Thermal correlation of the spin-½ XXZ model on the chain at T = 4

The infinite chain has a site at each integer. Bonds join sites that differ by 1. Each site has Pauli matrices X, Y, Z, and H is the sum of XᵢXⱼ + YᵢYⱼ + (1/2) ZᵢZⱼ over bonds. Bound ⟨X₁X₂⟩, where spin 1 is on the site at 0 and spin 2 is on the site at 1, in any equilibrium state at temperature T = 4 that has all of H's symmetries.

Bounds are rounded outwards (lower ones down, upper ones up), unless marked "about". Gaps come from the printed numbers.

In equilibrium no local operator a can lower the free energy, which gives the energy–entropy balance ⟨a†[H,a]⟩/T ≥ ⟨a†a⟩ ln(⟨a†a⟩/⟨aa†⟩). The right side is convex, and so at least its tangent (1 + t)⟨a†a⟩ − c⟨aa†⟩ whenever c ≥ eᵗ.

Let spins 3 and 4 be those at positions −1 and 2. Then [H, X₁] = −2iZ₁Y₂ − 2iZ₁Y₃ + iY₁Z₂ + iY₁Z₃ and [H, Z₁] = −2iY₁X₂ − 2iY₁X₃ + 2iX₁Y₂ + 2iX₁Y₃, and so on. Symmetry, with complex conjugation, reduces the averages needed below to m₁ = ⟨X₁X₂⟩, m₂ = ⟨Z₁Z₂⟩, m₃ = ⟨X₂X₃⟩ and m₄ = ⟨Z₂Z₃⟩. Each inequality is scaled to whole numbers.

For a lower bound:
a = X₂ + X₁ + iY₁Z₂ + iZ₁Y₂ has ⟨a†a⟩ = 4 + 8m₁ − 4m₂, ⟨aa†⟩ = 4 + 4m₂ and ⟨a†[H,a]⟩ = −4 − 24m₁ − 16m₃ + 4m₄, and with t = −1/8, c = 23/26 gives −25 − 338m₁ + 183m₂ − 104m₃ + 26m₄ ≥ 0.
a = X₂ − X₁ − iY₁Z₂ + iZ₁Y₂ has ⟨a†a⟩ = 4 − 8m₁ − 4m₂, ⟨aa†⟩ = 4 + 4m₂ and ⟨a†[H,a]⟩ = 12 − 40m₁ − 16m₂ + 16m₃ + 4m₄, and with t = 1, c = 11/4 gives 6 + 6m₁ + 15m₂ + 4m₃ + m₄ ≥ 0.
a = Z₂ − iX₁Y₂ + iY₁X₂ − Z₁ has ⟨a†a⟩ = 4 − 8m₁ − 4m₂, ⟨aa†⟩ = 4 + 8m₁ − 4m₂ and ⟨a†[H,a]⟩ = 16 − 48m₁ − 20m₂ + 16m₃ + 4m₄, and with t = 3/2, c = 9/2 gives 12 + 44m₁ − 13m₂ + 4m₃ + m₄ ≥ 0.
The positive operator (1 − X₂X₃)(1 − Y₂Y₃) gives 1 − 2m₃ − m₄ ≥ 0.
Added with weights 1, 27, 45, 96, these make 773 + 1804m₁ + 3m₂ − 8m₃ + 2m₄ ≥ 0. As no m exceeds 1 in size, m₁ ≥ −393/902, about −0.436.

For an upper bound:
a = X₁X₂ + Z₁Z₂ has ⟨a†a⟩ = 2 − 2m₁, ⟨aa†⟩ = 2 − 2m₁ and ⟨a†[H,a]⟩ = −12m₁ − 2m₂ + 8m₃, and with t = 0, c = 1 gives −6m₁ − m₂ + 4m₃ ≥ 0.
a = Z₂ + iX₁Y₂ − iY₁X₂ − Z₁ has ⟨a†a⟩ = 4 + 8m₁ − 4m₂, ⟨aa†⟩ = 4 − 8m₁ − 4m₂ and ⟨a†[H,a]⟩ = −16 − 48m₁ + 12m₂ − 16m₃ + 4m₄, and with t = −1/4, c = 11/14 gives −27 − 170m₁ + 20m₂ − 28m₃ + 7m₄ ≥ 0.
a = X₂ − X₁ + iY₁Z₂ − iZ₁Y₂ has ⟨a†a⟩ = 4 + 4m₂, ⟨aa†⟩ = 4 − 8m₁ − 4m₂ and ⟨a†[H,a]⟩ = −12 − 16m₁ − 16m₂ − 4m₄, and with t = −1/2, c = 5/8 gives −5 − 18m₁ − 17m₂ − 2m₄ ≥ 0.
Added with weights 21, 3, 2, these make −91 − 672m₁ + 5m₂ + 17m₄ ≥ 0. As no m exceeds 1 in size, m₁ ≤ −23/224, about −0.103.

Imposing this for every a on k connected sites, at 12 equally spaced t up to ±1.1, with stationarity and positive density matrices on k + 1 sites, is a semidefinite program. Gaps are relative to the size of a 14-site cluster's uncertified −0.26.
k | shapes of k sites | unknown averages | m₁ ≥ | m₁ ≤ | gap | time
1 | 1 | 2 | −1.000 | 0.003 | 386% | 0.2 s
2 | 1 | 4 | −0.435 | −0.133 | 116% | 0.08 s
3 | 1 | 15 | −0.340 | −0.199 | 54% | 0.3 s
4 | 1 | 37 | −0.301 | −0.224 | 30% | 7 s

At k = 4, the range is [−0.656, 0.654] without the balance inequalities, [−0.653, −0.224] with only the negative t, [−0.301, −0.160] with only the positive t, and [−0.315, −0.219] with four t up to ±0.9. Leaving out stationarity gives [−0.301, −0.221]. At other temperatures, with the t spaced to suit, it is [−0.066, −0.062] at T = 16, [−0.141, −0.121] at T = 8, [−0.559, −0.348] at T = 2 and [−0.650, −0.431] at T = 1.